⁴⁷Ti in the d3/2–f7/2 shell model with a surface delta force, spin 1/2

⁴⁷Ti is modelled as six protons and nine neutrons outside an inert ³²S core, in the finite basis of the orbits 0d3/2 and 0f7/2 at ε = 0 and 2.9 MeV. They interact only through the surface delta force −4πA δ(Ω₁₂), with all radial integrals set to 1 and A = 1 MeV for pairs of isospin 0 and 0.6 MeV for isospin 1. Bound E, the lowest of the 646 levels with spin I = 1/2 and either parity.

Bounds are rounded outwards (lower ones down, upper ones up). Gaps come from the printed numbers.

Diagonal elements of the interaction V, in MeV:
d3/2–d3/2, J = 0…3: −1.20, −1.20, −0.24, −1.20
d3/2–f7/2, J = 2…5: −3.43, −1.14, −0.76, −1.45 (T = 0) and 0, −0.23, 0, −0.73 (T = 1)
f7/2–f7/2, J = 0…7: −2.40, −2.10, −0.57, −0.99, −0.28, −0.94, −0.14, −1.63
Between J = 0 pairs in d3/2, f7/2, V ≈ [−1.20, −1.70; −1.70, −2.40].

Average over all determinants of protons (d3/2)⁴ (f7/2)², neutrons (d3/2)⁴ (f7/2)⁵. Pair counts times means of the unrounded V, isospin 0 then 1, are 10·(−1.200) + 18·(−0.400) for d3/2–d3/2, 14·(−1.500) + 42·(−0.300) for d3/2–f7/2 and 5.625·(−1.333) + 15.375·(−0.343) for f7/2–f7/2. With Σε = 20.3, this centroid, taken without regard to spin, is −45.27.

H is the sum over 105 pairs of V + (ε₁ + ε₂)/14, whose lowest eigenvalues, with their (J, T), are at least −3.335 (0⁺, 1), −3.222 (2⁻, 0), −2.842 (1⁺, 0) and −1.453 (3⁺, 0). So E ≥ 105·(−3.335) ≥ −350.18. By Sasaki's bound one pair state holds at most (15 − 1)/2 = 7 pairs, so filling the multiplets gives E ≥ 21·(−3.335) + 35·(−3.222) + 21·(−2.842) + 28·(−1.453) ≥ −283.18.

Minimizing ⟨H⟩ over two-body density matrices that obey necessary conditions gives a lower bound. Coupled to good angular momentum, the matrix has 24 entries, with ⟨I²⟩ = 3/4 and ⟨T²⟩ ≥ 15/4. D, Q and G require ⟨O†O⟩ ≥ 0 for O = aa, a†a† and a†a, and T1 and T2 require ⟨O†O + OO†⟩ ≥ 0 for a†a†a† and a†a†a, in blocks labelled by the rank, parity and isospin of O. Where a row's optimum clearly violates a block not yet imposed, one is named. The last row gives up isospin averaging, to fix exactly Z = 6 valence protons.
conditions | blocks, largest size | E ≥ | gap | violated eigenvalue | time
D | 16, 2 | −239.43 | 5416% | G(1⁺, 0): −10 | 20 ms
DQ | 32, 2 | −107.30 | 1662% | G(1⁺, 0): −2.3 | 40 ms
DG | 40, 2 | −59.06 | 292% | Q(0⁺, 1): −0.26 | 30 ms
DQG | 56, 2 | −58.24 | 268% | T2(3/2⁻, 1/2): −0.25 | 30 ms
+T1 | 89, 7 | −58.09 | 264% | T2(3/2⁻, 1/2): −0.23 | 70 ms
+T2 | 128, 20 | −54.52 | 163% | – | 0.2 s
+sharp Z | 142, 40 | −53.74 | 141% | – | 0.7 s
From above, diagonalization in the better parity sector (8,278 states, 8 s) gives −48.79. So −53.74 ≤ E ≤ −48.79 MeV, with the lower bound from the +sharp Z row, whose own certificate isn't printed. Gaps to that upper bound are shares of 3.52 MeV, the trial state's gain below the centroid.

In the trial state, the DQG certificate's squares make up its gap of 9.45 MeV (G 94%, Q 6%). Of its 24 G blocks, these matter most. Listed, from unrounded values, are the lowest eigenvalue at the DQ optimum, the MeV lost if the block is dropped, its squares' value in the trial state, and the main transitions in its leading square.
block | eigenvalue | loss | value | transitions
(3⁺, 0) | −2.23 | 6.2 | 2.29 | 81% f7/2→f7/2, 19% d3/2→d3/2
(5⁺, 0) | −0.92 | 3.2 | 1.02 | 100% f7/2→f7/2
(2⁻, 1) | −0.33 | 2.7 | 2.07 | 75% f7/2→d3/2, 25% d3/2→f7/2
(1⁺, 1) | −1.11 | 2.6 | 1.96 | 67% f7/2→f7/2, 33% d3/2→d3/2
(2⁻, 0) | −1.76 | 1.7 | 0.26 | 92% f7/2→d3/2, 8% d3/2→f7/2
(4⁻, 0) | −1.49 | 1.3 | 0.59 | 89% f7/2→d3/2, 11% d3/2→f7/2
(1⁺, 0) | −2.26 | 0.55 | 0.04 | 92% d3/2→d3/2, 8% f7/2→f7/2
(2⁺, 1) | 0.18 | 0.53 | 0.62 | 78% f7/2→f7/2, 22% d3/2→d3/2

The orbits' occupations (uncertified), and the number of pairs in the fullest J = 0 isotriplet:
optimum | d3/2 | f7/2 | pairs
DQ | 4.80 | 10.20 | 21.67
DQG | 6.44 | 8.56 | 3.57
+T1 | 6.21 | 8.79 | 3.32
+T2 | 7.10 | 7.90 | 3.50
diagonalization | 7.51 | 7.49 | 2.86

The lowest level of each of these spins, with the same H, has these two lower bounds and upper bound:
I | DQG | +T2, proton number fixed exactly | E ≤
1/2 | −58.24 | −53.74 | −48.79
3/2 | −58.17 | −53.65 | −50.13
5/2 | −58.05 | −53.50 | −50.57
7/2 | −57.88 | −53.28 | −51.74
9/2 | −57.66 | −53.01 | −49.72
11/2 | −57.40 | −52.65 | −50.10
13/2 | −57.08 | −52.20 | −48.58
These figures can't order I = 1/2, 3/2, 5/2, 9/2, 11/2 or 13/2 against I = 7/2.